Building a superpotential for a flat-bottomed well in two dimensions, one function at a time

In the continuum in two dimensions, H = −∇² + V(r) (ħ = 1, mass ½), with V(r) = −20e^(−r⁴). Bound the lowest level E with m = 0 and with |m| = 2 by factorizing H. Errors are relative to the binding energy.

Bounds are rounded outwards (lower ones down, upper ones up). Errors come from the printed numbers, unless stated otherwise.

For m = 0 and any φ(r), let A = d/dr − 1/(2r) + φ. On reduced radial functions H = A†A + L, where L = V + φ′ + φ/r − φ², so E ≥ inf L (Barta), as A†A ≥ 0. If the solution of Au = 0 has a finite norm and energy, it gives the upper bound ⟨L⟩. Maximizing inf L is a convex problem. Of 27 candidate terms, each step adds the one that does best and can be rounded and proved in interval arithmetic, with near ties going to the shorter formula. A few of the others, picked by rank, are compared with it, using unrounded and uncertified optima. The tables give each step's bounds, L at a few radii, and the time to round and prove the lower bound. Errors are measured from the middle of the node count's interval.

1. Alone, r/(4 + r²) leaves an error of 8.5%. Using r e^(−0.25r²) instead would make it about the same, and using r e^(−0.5r) instead would make it 1.3 times as large. With φ = 13r/(4 + r²), L = 26/(4 + r²) − 195r²/(4 + r²)² − 20e^(−r⁴) ≥ −15.4, tightest at r ≈ 0.54. Here u = √r (4 + r²)^(−13/2).
2. Adding r e^(−4r²) removes 60% of the error. That gain would be 98% as large with r/√(0.25 + r²), under 1% with 1/√r and under 1% with a constant. With φ = 16r/(4 + r²) − 1.3r e^(−4r²), L = 32/(4 + r²) − 288r²/(4 + r²)² − 2.6e^(−4r²) + 10.4r²e^(−4r²) + 41.6r²e^(−4r²)/(4 + r²) − 1.69r²e^(−8r²) − 20e^(−r⁴) ≥ −14.68, tightest at r ≈ 0.65. Here u = √r (4 + r²)⁻⁸ exp(−0.1625e^(−4r²)).
3. Adding r e^(−5r) removes 31% of the error. That gain would be 92% as large with r/√(0.04 + r²), 49% with a constant and under 1% with 1/r. With φ = 16r/(4 + r²) − 1.8r e^(−4r²) + 1.5r e^(−5r), L = 32/(4 + r²) − 288r²/(4 + r²)² + 3e^(−5r) − 7.5r e^(−5r) − 48r²e^(−5r)/(4 + r²) − 2.25r²e^(−10r) − 3.6e^(−4r²) + 14.4r²e^(−4r²) + 57.6r²e^(−4r²)/(4 + r²) + 5.4r²e^(−r(5 + 4r)) − 3.24r²e^(−8r²) − 20e^(−r⁴) ≥ −14.53, tightest at r ≈ 0.22 and 0.65.

A validated node count gives −14.1911 < E < −14.1910.
step | lower | error | upper | error | L(0.04) | L(0.22) | L(0.45) | L(0.73) | L(1) | time
1 | −15.4 | 8.5% | −13.98 | 1.5% | −13.5 | −14.1 | −15.2 | −14.4 | −10.0 | 10 ms
2 | −14.68 | 3.4% | −14.166 | 0.18% | −14.58 | −14.27 | −14.28 | −14.55 | −12.18 | 50 ms
3 | −14.53 | 2.4% | −14.164 | 0.19% | −13.37 | −14.51 | −14.32 | −14.41 | −12.16 | 70 ms

Refitting without one term multiplies the final unrounded error by 15 (r/(4 + r²)), 3.2 (r e^(−4r²)) and 1.4 (r e^(−5r)). At step 3 the dual optimum (uncertified), the lowest-energy distribution that these terms can't rule out, puts probabilities 0.401, 0.592 and 0.007 at r ≈ 0.213, 0.664 and 2.23. Its ⟨r⟩ ≈ 0.494 and ⟨V⟩ ≈ −17.8 compare with the true 0.478 and −17.7.

For |m| = 2, L = V + φ′ + 5φ/r − φ².

1. Alone, r e^(−0.25r²) leaves an error of 339%. With φ = 3.7r e^(−0.25r²), L = 22.2e^(−0.25r²) − 1.85r²e^(−0.25r²) − 13.69r²e^(−0.5r²) − 20e^(−r⁴) ≥ −2.16, tightest at r ≈ 0.67 and 2.1.
2. Adding r e^(−0.04r²) removes 21% of the error. That gain would be 85% as large with r/(25 + r²). With φ = 4.4r e^(−0.25r²) − 0.45r e^(−0.04r²), L = −2.7e^(−0.04r²) + 0.036r²e^(−0.04r²) − 0.2025r²e^(−0.08r²) + 26.4e^(−0.25r²) − 2.2r²e^(−0.25r²) + 3.96r²e^(−0.29r²) − 19.36r²e^(−0.5r²) − 20e^(−r⁴) ≥ −1.81, tightest at r ≈ 0.72, 2.0 and 4.1.
3. Adding r/(4 + r²) removes 11% of the error. That gain would be 58% as large with r e^(−0.2r). With φ = 2r e^(−0.25r²) − 2r e^(−0.04r²) + 17.3r/(4 + r²), L = −12e^(−0.04r²) + 0.16r²e^(−0.04r²) + 103.8/(4 + r²) − 4r²e^(−0.08r²) + 69.2r²e^(−0.04r²)/(4 + r²) − 333.89r²/(4 + r²)² + 12e^(−0.25r²) − r²e^(−0.25r²) + 8r²e^(−0.29r²) − 69.2r²e^(−0.25r²)/(4 + r²) − 4r²e^(−0.5r²) − 20e^(−r⁴) ≥ −1.66, tightest at r ≈ 0.76, 2.0 and 4.0.

A validated node count gives −0.4925 < E < −0.4924.
step | lower | error | upper | error | L(0.3) | L(0.65) | L(0.96) | L(1.5) | L(3) | time
1 | −2.16 | 339% | u ∉ L² | – | 0.53 | −2.14 | −0.23 | 0.15 | −0.78 | 20 ms
2 | −1.81 | 268% | u ∉ L² | – | 1.76 | −1.68 | −0.40 | −0.18 | −1.16 | 50 ms
3 | −1.66 | 237% | 0.332 | 167% | 3.47 | −1.25 | −0.70 | −0.33 | −1.10 | 60 ms

At step 3 the dual optimum (uncertified), the lowest-energy distribution that these terms can't rule out, puts probabilities 0.60, 0.34, 0.04 and 0.02 at r ≈ 0.774, 1.94, 4.01 and 11.6. Its ⟨r⟩ ≈ 1.52 and ⟨V⟩ ≈ −8.38 compare with the true 1.07 and −8.59.

These factorizations alone put the excitation energy between 12.5 and 14.9.